Temple's bound for LiHeH₄⁸⁺ as a piece of the triangular lattice

Nuclei 1–6, of charges 1, 3, 1, 1, 2, 1, are fixed in the xy plane at (0,0), (0,2), (1,1), (2,0), (2,2) and (3,3), with x in units of 0.5 and y in units of 0.5√3. An electron in ℝ³, at distances r₁, …, r₆ from them, has H = −½Δ − 1/r₁ − 3/r₂ − 1/r₃ − 1/r₄ − 2/r₅ − 1/r₆ in atomic units. We enclose its ground energy E from a trial function's mean ⟨H⟩ and variance σ².

Bounds are rounded outwards (lower ones down, upper ones up), and gaps come from the printed numbers. Each basis's ⟨H⟩ and Eckart's numerator are rounded up, and ρ and Eckart's denominator down.

The point group is Cs, and no two sites are equivalent. The distances, which the sums use unrounded, are
site | to 1 | to 2 | to 3 | to 4 | to 5 | to 6 | others' charge/distance, summed | ⟨H⟩ in its 1s orbital
1 | 0 | 1.73 | 1 | 1 | 2 | 3 | 5.07 | −4.82
2 | 1.73 | 0 | 1 | 2 | 1 | 1.73 | 4.65 | −9.12
3 | 1 | 1 | 0 | 1 | 1 | 2 | 7.50 | −6.08
4 | 1 | 2 | 1 | 0 | 1.73 | 2.65 | 5.03 | −4.80
5 | 2 | 1 | 1 | 1.73 | 0 | 1 | 6.08 | −7.80
6 | 3 | 1.73 | 2 | 2.65 | 1 | 0 | 4.94 | −4.72

The ground state has no node, so the group leaves it unchanged, and all trial functions below are invariant too. If ρ is at most the next level of that symmetry, then ⟨(H−E)(H−ρ)⟩ ≥ 0, so E ≥ ⟨H⟩ − σ²/(ρ − ⟨H⟩) once ⟨H⟩ < ρ. Birman–Schwinger with N Sturmian shells on each of the 6 sites and a bounded tail certifies these floors under the first three such levels:
N | lowest | second | third | time
2 | −12.7 | −9.69 | −7.75 | 40 ms
4 | −10.1 | −7.59 | −6.39 | 60 ms
6 | −9.67 | −7.22 | −6.26 | 0.2 s
8 | −9.57 | −7.13 | −6.24 | 0.8 s
10 | −9.531 | −7.088 | −6.225 | 3.1 s
So take ρ = −7.09.

As a first trial function u, add up
3e^(−r₂²) + 10e^(−8r₂²);
e^(−r₃²) + e^(−8r₃²);
e^(−r₅²) + 3e^(−8r₅²).
With T = −½Δ and V = T − H, normalized u has ⟨T⟩ = 3.01, ⟨V⟩ = 12.04, ‖Tu‖² = 37.7, 2⟨Tu,Vu⟩ = 128.2 and ⟨V²⟩ = 192.2. So ⟨H⟩ is in [−9.03, −9.02] and σ² = ‖Hu‖² − ⟨H⟩² ≈ 37.7 − 128.2 + 192.2 − 81.5, from unrounded integrals, is at most 20.2, which gives E ≥ −9.03 − 20.2/1.93 ≥ −19.5.

Now give each site Gaussians with exponents 0.2×2.5ʲ, j = 0–31 for s, 1–10 for p, 1–6 for d and 2–4 for f, and keep their combinations of that symmetry; the interval integrals take 40 s. Temple uses the Ritz vector, and Lehmann's bound is Temple's maximized over the basis, which grows in j or in angular momentum, whichever gives the smaller σ². The split is the percentage of σ² within 0.04 of a site, from 0.04 to 0.4, and beyond 0.4 (uncertified).
basis | size | ⟨H⟩ | σ² ≤ | split | Temple | Lehmann | its gap/(−E)
s, j≤3 | 24 | −9.051 | 17.7 | 37/53/10 | −18.08 | −14.26 | 55%
s, j≤6 | 42 | −9.391 | 13.7 | 82/14/4 | −15.35 | −12.14 | 29%
s, j≤10 | 66 | −9.402 | 3.37 | 77/9/14 | −10.86 | −10.40 | 11%
s, j≤15 | 96 | −9.402 | 1.05 | 27/27/46 | −9.86 | −9.81 | 4.3%
sp, j≤15 | 216 | −9.4844 | 0.306 | 85/5/10 | −9.613 | −9.585 | 1.1%
sp, j≤20 | 246 | −9.4844 | 0.0741 | 40/19/41 | −9.516 | −9.513 | 0.30%
spd, j≤20 | 354 | −9.4862 | 0.0296 | 90/4/6 | −9.499 | −9.498 | 0.12%
spd, j≤25 | 384 | −9.48624 | 0.00556 | 49/18/33 | −9.4886 | −9.4884 | 0.023%
spd, j≤31 | 420 | −9.48624 | 0.00304 | 7/33/60 | −9.4876 | −9.4873 | 0.011%
spdf, j≤31 | 492 | −9.486293 | 0.000669 | 30/29/41 | −9.48658 | −9.48652 | 0.0024%
In the last row Temple's bound is 0.000669/2.40 ≈ 0.00028 under ⟨H⟩, and beats the Sturmian floor −9.531.

Raising the top exponent from 1.8×10⁷ to 1.8×10⁹ divides σ² by 5.3 and lifts Temple's bound by 0.010, while the unrounded ⟨H⟩ moves by less than 10⁻⁹. A missing cusp costs variance in proportion to (charge × ψ)² at the site. The best ψ has |ψ| = 0.038 at {1}, |ψ| = 2.6 at {2}, |ψ| = 0.39 at {3}, |ψ| = 0.031 at {4}, |ψ| = 0.81 at {5} and |ψ| = 0.059 at {6}, which, counting every site, predicts shares of <1%, 96%, <1%, <1%, 4% and <1%; within 0.04 of the sites, the row spd, j≤20 has <1%, 96%, <1%, <1%, 4% and <1%. In the row s, j≤6, Lehmann's vector cuts Temple's error, measured from −9.486293, 2.2-fold although only 63% of it is the wanted state; 30% is the last row's second Ritz state, at −7.05.

Leaving out some of the 492 functions moves the two unrounded bounds as follows:
left out | ⟨H⟩ rises by | Lehmann falls by
j>10 | 5.0×10⁻⁵ | 0.50
exponents up to 0.5 | 7.9×10⁻⁵ | 0.00028
p | 0.0056 | 0.044
d | 0.0012 | 0.010
f | 5.3×10⁻⁵ | 0.00078
those on {1} | 2.5×10⁻⁵ | 0.00044
those on {2} | 0.47 | 0.25
those on {3} | 0.0030 | 0.024
those on {4} | 1.5×10⁻⁵ | 0.00026
those on {5} | 0.032 | 0.022
those on {6} | 7.4×10⁻⁵ | 0.00079

The second level's floor from N = 2, −9.69, is under E itself and can't serve as ρ. With ρ = −7.59 from N = 4, Temple's last gap would be 0.00035 in place of 0.00028. Lehmann's method with two levels under ρ = −6.23 gives E ≥ −9.48646. Its floor for the second level of this symmetry, with the second Ritz value, puts that level in [−7.04750, −7.04715], which is [2.43879, 2.43931] above E. By Eckart's inequality, at most (⟨H⟩ − E)/(ρ − E) ≤ 0.00017/2.39 ≤ 7.2×10⁻⁵ of the last Ritz vector's squared norm lies outside the true state. Altogether −9.48646 ≤ E ≤ −9.486293.